A sum of squares for a p-wave superconductor on a star with four arms

The c are fermion operators, and n = c†c. The number of particles is free. Enclose the lowest eigenvalue E₀ of
  (a) H = −n₂ − n₃ − n₄ − n₅ + (c₂c₁ + c₃c₁ + c₄c₁ + c₅c₁ − 2c†₁c₂ − 2c†₁c₃ − 2c†₁c₄ − 2c†₁c₅ + h.c.)
  (b) H = 2n₁ + 2n₂ + 2n₃ + 2n₄ + 2n₅ + (2c₂c₁ + 2c₃c₁ + 2c₄c₁ + 2c₅c₁ − c†₁c₂ − c†₁c₃ − c†₁c₄ − c†₁c₅ + h.c.)

Bounds are rounded outwards (lower ones down, upper ones up). Unless stated otherwise, percentages come from the rounded numbers as printed.

(a) The aim is to write the energy as a constant plus squares A†A, whose means cannot be negative. H is unchanged by complex conjugation and the site permutations (2 3 4 5) and (2 3). Average the ground state over the group that these generate, and write ≃ between operators that then have equal means. Then H ≃ −4n₂ + 8c₂c₁ − 16c†₁c₂. Take
  A₁ = 4c₁ − 2c₂ − 2c₃ − 2c₄ − 2c₅ + 2c†₁ + 2c†₂ + 3c†₃
    A₁†A₁ = 17 + 12n₁ − 5n₃ + 4n₄ + 4n₅ + (12c₂c₁ + 16c₃c₁ + 4c₄c₁ + 4c₅c₁ − 2c₃c₂ + 4c₄c₂ + 4c₅c₂ + 6c₄c₃ + 6c₅c₃ − 12c†₁c₂ − 14c†₁c₃ − 8c†₁c₄ − 8c†₁c₅ − 2c†₂c₃ + 4c†₂c₄ + 4c†₂c₅ + 4c†₃c₄ + 4c†₃c₅ + 4c†₄c₅ + h.c.) ≃ 17 + 12n₁ + 3n₂ + 72c₂c₁ − 84c†₁c₂ + 36c†₂c₃
  A₂ = 5c†₁ + 6c†₂ + 6c†₄
    A₂†A₂ = 97 − 25n₁ − 36n₂ − 36n₄ − (30c†₁c₂ + 30c†₁c₄ + 36c†₂c₄ + h.c.) ≃ 97 − 25n₁ − 72n₂ − 120c†₁c₂ − 72c†₂c₃
Let W = 2A₁†A₁ + A₂†A₂, and compare it with the energy term by term:
operator | coefficient in W | in 18H
c†₁c₂ | 2·(−84) − 120 = −288 | −288
c₂c₁ | 2·72 = 144 | 144
n₂ | 2·3 − 72 = −66 | −72
n₁ | 2·12 − 25 = −1 | 0
c†₂c₃ | 2·36 − 72 = 0 | 0
1 | 2·17 + 97 = 131 | 0
So 18H ≃ W − 131 + n₁ − 6n₂. As ⟨W⟩ ≥ 0 and products of n's have means in [0, 1] and the other terms in [−½, ½], E₀ ≥ (−131 − 6)/18 = −137/18 ≥ −7.6112.

For an upper bound, take the state (unnormalized; a ket lists its sites' occupations, and its own creation operators stand in the order of those sites):
  3|11110⟩ − 3|11101⟩ + 3|11011⟩ − 3|10111⟩ − 7|01111⟩ on sites 1, 2, 3, 4 and 5, with ⟨c†₁c₂⟩ = ⟨c†₁c₃⟩ = ⟨c†₁c₄⟩ = ⟨c†₁c₅⟩ = 21/85, ⟨c₂c₁⟩ = ⟨c₃c₁⟩ = ⟨c₄c₁⟩ = ⟨c₅c₁⟩ = 0, ⟨n₂⟩ = ⟨n₃⟩ = ⟨n₄⟩ = ⟨n₅⟩ = 76/85
This gives −16·(21/85) = −336/85 from the hopping, 0 from the pairing and −4·(76/85) = −304/85 from the site terms. So ⟨H⟩ = −128/17 ≤ −7.5294.

Hence −7.6112 ≤ E₀ ≤ −7.5294, a gap of 2.1% of the energy that the trial state gains by hopping and pairing (3.953). Numerically (uncertified) E₀ ≈ −7.5311, so the lower bound has 98% of the slack. Of the unrounded lower bound's slack in the ground state, in shares rounded to add up, the squares in turn hold 21%, 3%, and the leftover terms 76%.

(b) Average as before. Then H ≃ 2n₁ + 8n₂ + 16c₂c₁ − 8c†₁c₂. Take
  A₁ = 9c₂ + 3c₅ − 4c†₁
    A₁†A₁ = 16 − 16n₁ + 81n₂ + 9n₅ + (36c₂c₁ + 12c₅c₁ + 27c†₂c₅ + h.c.) ≃ 16 − 16n₁ + 90n₂ + 96c₂c₁ + 54c†₂c₃
  A₂ = 10c₁ − 8c₂ + 3c†₁ + 3c†₂ + 3c†₃ + 3c†₄ + 3c†₅
    A₂†A₂ = 45 + 91n₁ + 55n₂ − 9n₃ − 9n₄ − 9n₅ + (54c₂c₁ + 30c₃c₁ + 30c₄c₁ + 30c₅c₁ − 24c₃c₂ − 24c₄c₂ − 24c₅c₂ − 89c†₁c₂ − 9c†₁c₃ − 9c†₁c₄ − 9c†₁c₅ − 9c†₂c₃ − 9c†₂c₄ − 9c†₂c₅ − 9c†₃c₄ − 9c†₃c₅ − 9c†₄c₅ + h.c.) ≃ 45 + 91n₁ + 28n₂ + 288c₂c₁ − 232c†₁c₂ − 108c†₂c₃
Let W = 2A₁†A₁ + A₂†A₂:
operator | in W | in 30H
c†₁c₂ | −232 | −240
c₂c₁ | 2·96 + 288 = 480 | 480
n₁ | 2·(−16) + 91 = 59 | 60
n₂ | 2·90 + 28 = 208 | 240
c†₂c₃ | 2·54 − 108 = 0 | 0
1 | 2·16 + 45 = 77 | 0
So 30H ≃ W − 77 + n₁ + 32n₂ − 8c†₁c₂. Thus E₀ ≥ (−77 − 4)/30 = −27/10 = −2.7.

For an upper bound, take the state:
  3|00000⟩ − |11000⟩ − |10100⟩ − |10010⟩ − |10001⟩ on sites 1, 2, 3, 4 and 5, with ⟨c†₁c₂⟩ = ⟨c†₁c₃⟩ = ⟨c†₁c₄⟩ = ⟨c†₁c₅⟩ = 0, ⟨c₂c₁⟩ = ⟨c₃c₁⟩ = ⟨c₄c₁⟩ = ⟨c₅c₁⟩ = −3/13, ⟨n₁⟩ = 4/13, ⟨n₂⟩ = ⟨n₃⟩ = ⟨n₄⟩ = ⟨n₅⟩ = 1/13
This gives 0 from the hopping, 16·(−3/13) = −48/13 from the pairing and 2·(4/13) + 8·(1/13) = 16/13 from the site terms. So ⟨H⟩ = −32/13 ≤ −2.4615.

Hence −2.7 ≤ E₀ ≤ −2.4615, a gap of 6.5% of the energy that the trial state gains by hopping and pairing (3.692). Numerically E₀ ≈ −2.4721, so the lower bound has 96% of the slack. The squares hold 2%, 3%, and the leftover terms 95%.